Carrying a lower bound's operators from one geometry to the next: 5 electrons in 5 orbitals of the radical [CH]=NO with its C–N bond stretched to 2.15 Å

The radical CH₂NO (SMILES [CH]=NO), with its C–N bond stretched from 1.23 to 2.15 Å. It lies in the xy plane. We keep 5 electrons in 5 localized ROHF/cc-pVDZ orbitals of the doublet, and freeze the other 18. Filled in the mean field: 1 = sp(C), 2 = pz(N). Half filled: 3 = p(C). Empty: 4 = pz(C), 5 = p(N).

Let a_p and b_p remove an up and a down electron from orbital p, and E_pq = a_p†a_q + b_p†b_q. Then H = Σ h_pq E_pq + ½ Σ (pq|rs) (E_pq E_rs − δ_qr E_ps) is defined by these rounded integrals, with h_pq = h_qp and (pq|rs) = (qp|rs) = (rs|pq). Any others are set to zero. That can drop small repulsion integrals, apart from their mean field, which we add to h. With that and the rounding, this H is only a model of the active space. Energies are in millihartree.
h11 = −2223, h22 = −1907, h33 = −1865, h44 = −1871, h55 = −1894, h13 = 77, h15 = 21, h24 = −11, h35 = 20
(11|11) = 612, (11|22) = 280, (11|33) = 510, (11|44) = 539, (11|55) = 334, (22|22) = 671, (22|33) = 263, (22|44) = 250, (22|55) = 596, (33|33) = 539, (33|44) = 510, (33|55) = 307, (44|44) = 596, (44|55) = 290, (55|55) = 660
(12|12) = 4, (13|13) = 85, (14|14) = 89, (15|15) = 41, (23|23) = 4, (24|24) = 18, (25|25) = 32, (34|34) = 28, (35|35) = 40, (45|45) = 8
(11|13) = 6, (11|15) = −81, (11|24) = 33, (11|35) = 57, (22|13) = −51, (22|15) = 62, (22|24) = −70, (22|35) = −68, (33|13) = 17, (33|15) = −57, (33|24) = 30, (33|35) = 69, (44|13) = 11, (44|15) = −73, (44|24) = 42, (44|35) = 69, (55|13) = −57, (55|15) = 60, (55|24) = −52, (55|35) = −66
(12|14) = 14, (12|23) = −3, (12|25) = 7, (12|45) = −4, (13|15) = 3, (13|24) = 6, (14|23) = −2, (14|34) = 4, (14|45) = −20, (15|24) = −20, (15|35) = −33, (23|25) = −6, (23|34) = 3, (23|45) = 2, (24|35) = 20, (25|45) = −5, (34|45) = 6

E₀ is the lowest energy of this finite-basis H for 5 electrons with total spin 1/2. ⟨H⟩ is linear in the moments γ_pq = ⟨E_pq⟩ and Γ(pq|rs) = ⟨E_pq E_rs⟩ − δ_qr γ_ps, the spin-free one- and two-electron reduced density matrices (RDMs). As H is real, we can take the state to be real, with γ_pq = γ_qp and Γ(pq|rs) = Γ(rs|pq) = Γ(qp|sr). Minimizing ⟨H⟩ over all values of the moments that meet a chosen set of necessary conditions is a semidefinite program, and gives a lower bound (the variational 2-RDM method, or bootstrap).

Our operators are the excitations E_pq, the triplet excitations M_pq = √6 b_p†a_q, the singlet pairs S_pq = b_q a_p + b_p a_q, the triplet pairs T_pq = √6 a_q a_p, the hole pairs S† and T†, and c_p = √2 a_p and c†. The square roots only clear fractions. Averaging a state over all directions of its spin leaves γ and Γ unchanged, so we always do so, for trial states too. Then γ and Γ determine the averages of our operators' products, through ⟨a_p†a_q⟩ = γ_pq/2, ⟨a_p†b_r†b_s a_q⟩ = [2Γ(pq|rs) + Γ(ps|rq)]/6 and ⟨a_p†a_r†a_s a_q⟩ = [Γ(pq|rs) − Γ(ps|rq)]/6, and the same with a and b exchanged.

The N-representability conditions that we impose are:
- Sum rules, two for the number of electrons and one for the total spin: Σ γ_pp = 5, Σ_r Γ(pq|rr) = 4γ_pq and Σ Γ(pq|qp) = −4.
- The square O†O has ⟨O†O⟩ ≥ 0 for every real combination O of the operators in a chosen basis, so that their moment matrix ⟨A†B⟩ is positive semidefinite. It has a block for each type of operator, and the constant 1 counts as type E. Complete blocks give the P (S, T), Q (S†, T†) and G (E, M) conditions.

For a cubic operator O, the three-body terms cancel in the anticommutator {O†, O} = O†O + OO†, which we take as its square. So ⟨{O†, O}⟩ ≥ 0 is one more condition on the same moments (Erdahl). Cubic operators in the basis get blocks of their own, with entries ⟨{A†, B}⟩. The blocks Ec and Ma hold the products E_pq c_r (spin 1/2) and M_pq a_r (spin 3/2), and if complete they give the T2 condition. Sc and Ta hold S_pq c_r (spin 1/2) and T_pq a_r (spin 3/2), and give T1. Not all are independent, as S_pq c_r + S_qr c_p + S_rp c_q = 0.

This H is small enough to diagonalize, so we do that first. To make a trial state, we take the main kets of the exact lowest state, and optimize and round their amplitudes. This trial state, which we don't normalize, gives an upper bound. In its kets, pq creates the singlet pair a_p†b_q† + a_q†b_p†, pp creates a_p†b_p†, and a lone p creates a_p†.
ψ = 100|11 24 5⟩ − 97|11 22 3⟩ − 59|11 24 3⟩ + 45|11 22 5⟩ − 34|15 24 3⟩ + 26|11 25 4⟩ − 23|24 33 1⟩ − 14|14 25 3⟩ − 14|24 33 5⟩ − 12|15 22 3⟩ + 10|11 44 3⟩ − 10|11 44 5⟩ − 10|22 33 1⟩ + 10|22 44 3⟩ + 9|11 55 3⟩ − 9|12 35 4⟩ + 7|13 45 2⟩ − 7|14 33 2⟩ − 6|22 33 5⟩ + 6|22 55 1⟩ − 6|44 55 1⟩ + 5|22 55 3⟩ + 5|24 55 3⟩ − 4|25 33 4⟩ − 4|44 55 3⟩ − 3|14 55 2⟩ + 3|24 55 1⟩ + 2|15 44 3⟩ + 2|33 44 1⟩
Its energy is U ≈ −6353.539. The orbitals hold 1.84, 1.29, 0.58, 0.71 and 0.58 electrons. By the gap we mean U minus the lower bound, and by a gain or loss a rise or fall of the lower bound. We also use E₀ to judge our progress and decide when to stop.

We start with every linear and quadratic operator in the basis. The bound is then −6378.31.

At each step we look for single operators or small groups that would rule out the current minimizer, and shortlist them, mainly by cheap estimates that use ψ. We try each candidate by solving again, and keep the one that raises the bound most per operator. Those that we show or work through are picked afterwards: the winner, and a sample that favours large gains and violations. Choices are made before rounding, and ties or very near ties are broken arbitrarily. Gains, losses and computed bounds follow from the rounded gaps, so a very small gain or loss shows as zero. Moments, matrix entries, weights and other diagnostics are each rounded from unrounded values, so they can disagree in the last digits, or show as zero when small. Numbers are computed in floating point unless they are called proved. Proved bounds are rounded outwards, and the windows between them come from the printed numbers. By the minimizer we mean the optimal moments, taken near their analytic centre if they aren't unique.

In tables, O combines the new operators, and perhaps some already in the basis, so that its square has a negative average at the minimizer.

Steps 1 to 3, showing only what we keep:
step | gap | add | O | ⟨{O†, O}⟩ | in ψ | gain
1 | 24.77 | M11a3, M11a5, M31a5, M41a2 | M11a5 − 0.4 M11a3 − 0.2 M31a5 + 0.2 M41a2 | −0.28 | 0.10 | 3.49
2 | 21.28 | S14c3, S14c5 | S14c3 + 0.7 S14c5 | −0.11 | 0.048 | 1.37
3 | 19.91 | M21a4 | M21a4 + 0.8 M11a5 − 0.3 M11a3 − 0.2 M31a5 | −0.10 | 0.16 | 0.60

With 7 operators added, the gap is 19.31. We stop here, after trying two more steps and undoing them, because they gain little per operator. The first one's best candidate, M51a5, would gain only 0.25. Adding many operators at once and pruning them gives no better small group. The gap misses our target of 12.42 by a factor of about 1.56, so we loosen our target for the next geometry by that factor. We try removing each cubic operator in turn, but drop none.

The dual solution is a certificate: it writes ⟨H⟩ as the bound plus nonnegative terms, such as weighted squares. A term's slack is its value in ψ, so the slacks add up to the gap and show where the bound, or ψ, falls short. In a tight certificate, an operator's square can therefore have a large weight only if the operator nearly annihilates ψ. A certificate's split into squares isn't unique, so squares that we quote in different places can come from different splits.

The sum-of-squares certificate for the conditions that we chose, rounded to rational numbers and verified in exact arithmetic, proves E₀ ≥ −6372.86. These are some of its main squares:
weight | operator | slack
241 | E22 + 0.9 E55 + 0.41 E15 − 1.86 + … | 2.0
5.9 | M24 − 0.95 M55 − 0.83 M53 − 0.78 M15 + … | 2.0
20 | S14c3 + 0.67 S14c5 | 0.9
16 | M11a5 − 0.42 M11a3 + 0.37 M21a4 − 0.27 M31a5 + … | 1.9
To see why M53 and M55 go together, note that M53|11 24 3⟩ = M55|11 24 5⟩. These kets have amplitudes −59 and 100 in ψ, so they cancel in M53 + 0.59 M55. Its square averages to 0.64 in ψ, against 1.5 for M53 alone.
Note that S14c3|11 24 3⟩ = S14c5|11 24 5⟩. These kets have amplitudes −59 and 100 in ψ, so they cancel in S14c3 + 0.59 S14c5. Its square averages to 0.043 in ψ, against 0.20 for S14c3 alone.

With the trial state, we have proved −6372.86 ≤ E₀ ≤ −6353.53, a window of 19.33. Our earlier diagonalization gave E₀ ≈ −6353.98, so the lower bound is off by 18.88 and the upper by 0.45.

The next geometry: 5 electrons in 5 orbitals of the radical [CH]=NO with its C–N bond stretched to 3.20 Å. We number each geometry's orbitals to match the last as well as we can, by their names, integrals and mean-field density, and carry each operator over by those numbers. H now has these integrals:
h11 = −2012, h22 = −1658, h33 = −1709, h44 = −1733, h55 = −1638, h13 = 40, h15 = 10, h24 = −3
(11|11) = 630, (11|22) = 175, (11|33) = 529, (11|44) = 553, (11|55) = 181, (22|22) = 701, (22|33) = 167, (22|44) = 161, (22|55) = 631, (33|33) = 567, (33|44) = 528, (33|55) = 171, (44|44) = 610, (44|55) = 165, (55|55) = 705
(13|13) = 87, (14|14) = 94, (15|15) = 2, (25|25) = 35, (34|34) = 30, (35|35) = 2
(11|15) = −21, (11|24) = 4, (11|35) = 18, (22|13) = −20, (22|15) = 13, (22|24) = −10, (22|35) = −16, (33|15) = −16, (33|24) = 4, (33|35) = 20, (44|15) = −18, (44|24) = 5, (44|35) = 19, (55|13) = −21, (55|15) = 15, (55|24) = −8, (55|35) = −18
(13|15) = 3, (13|35) = −2, (14|45) = −4, (15|35) = −2, (34|45) = 2

As before, we first diagonalize H and make a trial state:
ψ = 100|11 35 2⟩ + 49|11 25 3⟩ − 17|35 44 2⟩ − 11|11 33 2⟩ − 8|25 44 3⟩ + 2|33 44 2⟩ − |13 44 2⟩
Its energy is U ≈ −5803.118. The orbitals hold 1.94, 1.00, 1.01, 0.06 and 0.99 electrons.

With the same 7 cubic operators, the bound is −5808.45 and the gap is 5.33. This is what removing some of them would lose, for the last H and for this one:
operator | loss before | loss now
M11a3 | 1.72 | 0.00
M11a5 | 3.82 | 0.29
M21a4 | 0.60 | 0.10
M31a5 | 1.51 | 0.07
M41a2 | 1.06 | 0.01
S14c3 | 1.31 | 0.09
S14c5 | 1.31 | 0.09

If a square averages to −v at the minimizer, forcing it up to zero should raise the bound by about kv²/2, where k is its stiffness. A new operator often gains more than that, since it allows other squares too. One extra solve gives the stiffness of every square: 1/k = gᵀ(∇²Φ)⁻¹g, where g is the gradient of that average with respect to the independent moments, and Φ = −μ Σ log det is the interior-point solver's barrier, summed over the blocks and scalar inequalities, at the central path's point with μ = gap/200.

Step 1. The gap is 5.33. We try 53 candidates, and show 9.
Slack in each block or other part of the certificate, leaving out any that rounds to zero: E 1.0, M 0.4, S 1.1, S† 2.6, T 0.2.
Terms with most slack, taking at most one from each block: the square of S13† − 0.09 S11† + 0.06 S15† + … with weight 54 has 1.6; the square of S34 + 0.07 S45 + … with weight 31 has 0.9.
(a) The minimizer has γ11 = 1.90 (1.94 in ψ) and Γ(15|51) = −0.935 (−0.964 in ψ; coefficient 2 in ⟨H⟩, counting every term with this moment). For A = M11a5 and B = M41a4,
⟨{A†, A}⟩ = 3γ11 − 3Γ(11|11) − Γ(11|55) − 2Γ(15|51) = 0.001
⟨{A†, B}⟩ = −2Γ(14|45) − Γ(15|44) = −0.094, ⟨{B†, B}⟩ = 3γ44 − Γ(11|44) − 2Γ(14|41) − 3Γ(44|44) = 0.47
So O = A + 0.2B has ⟨{O†, O}⟩ = −0.018, against 0.0004 in ψ.
Adding M41a4 would give the enlarged matrix the lowest eigenvalue −0.018, whose eigenvector's square has stiffness 170, which suggests a gain of 0.03. It gains 0.05.
(b) The minimizer has Γ(11|33) = 1.66 (1.96 in ψ) and γ44 = 0.22 (0.06 in ψ). For A = S13c4,
⟨{A†, A}⟩ = 4 − 2γ11 − 2γ33 − 2γ44 + 2Γ(11|33) + Γ(11|44) + 2Γ(13|31) + Γ(33|44) = −0.08
So O = A has ⟨{O†, O}⟩ = −0.080, against 0.0005 in ψ.
Adding S13c4 would give eigenvalue −0.079 and stiffness 1000, so we expect 3.1. It gains 3.12.
Gains from other candidates: E45c5 → 0.01; M11a2 → 0.07; S15c2 → 0.37; S22c5 and S24c3 → 0.32; S34c1 → 3.12; S44c1 → 0.35; S45c3 and S55c2 → 0.51.
We keep S13c4, which takes three electrons from sp(C), p(C) and pz(C). Since S13c4 takes an electron from the nearly empty pz(C), and its adjoint puts an electron into the nearly full sp(C), both nearly annihilate ψ, and its square averages to only 0.0005 there. The new certificate has S13c4 in the square of S13c4 + 0.28 S14c3 + 0.04 S14c5, with weight 56.

With 1 operator added, the gap is 2.208. We stop here, because the gap meets our loosened target of 4.50, and it meets the original one of 2.894 too. Complete blocks would leave 0.152. We try removing each cubic operator in turn, and drop M31a5 and M41a2, which add little. The gap is then 2.246.

The sum-of-squares certificate for the conditions that we chose, rounded to rational numbers and verified in exact arithmetic, proves E₀ ≥ −5805.365. These are some of its main squares:
weight | operator | slack
377 | E44 + 0.99 E33 + 0.95 E11 − 2.92 + … | 0.19
89 | S11† + 0.22 S33† + 0.19 S44† − 0.1 S15† + … | 0.20
42 | S44 + 0.15 S11 + 0.09 S33 + … | 0.09
31 | S33 + 0.14 S35 + 0.06 S11 + … | 0.37
The sum E11 + E44 counts the electrons in sp(C) and pz(C) together, and that number fluctuates much less than its parts: its variance is 0.0001 in ψ, against 0.11 for E44 alone.

With the trial state, we have proved −5805.365 ≤ E₀ ≤ −5803.118, a window of 2.247. Our earlier diagonalization gave E₀ ≈ −5803.220, so the lower bound is off by 2.145 and the upper by 0.102.

Here is a summary, with the gap that each H has if we give it the final basis, or complete blocks:
C–N in Å | gap at first | added | dropped | kept | gap then | with the final basis | with complete blocks
2.15 | 24.77 | 7 | 0 | 7 | 19.31 | 21.37 | 8.39
3.2 | 5.33 | 1 | 2 | 6 | 2.246 | 2.246 | 0.152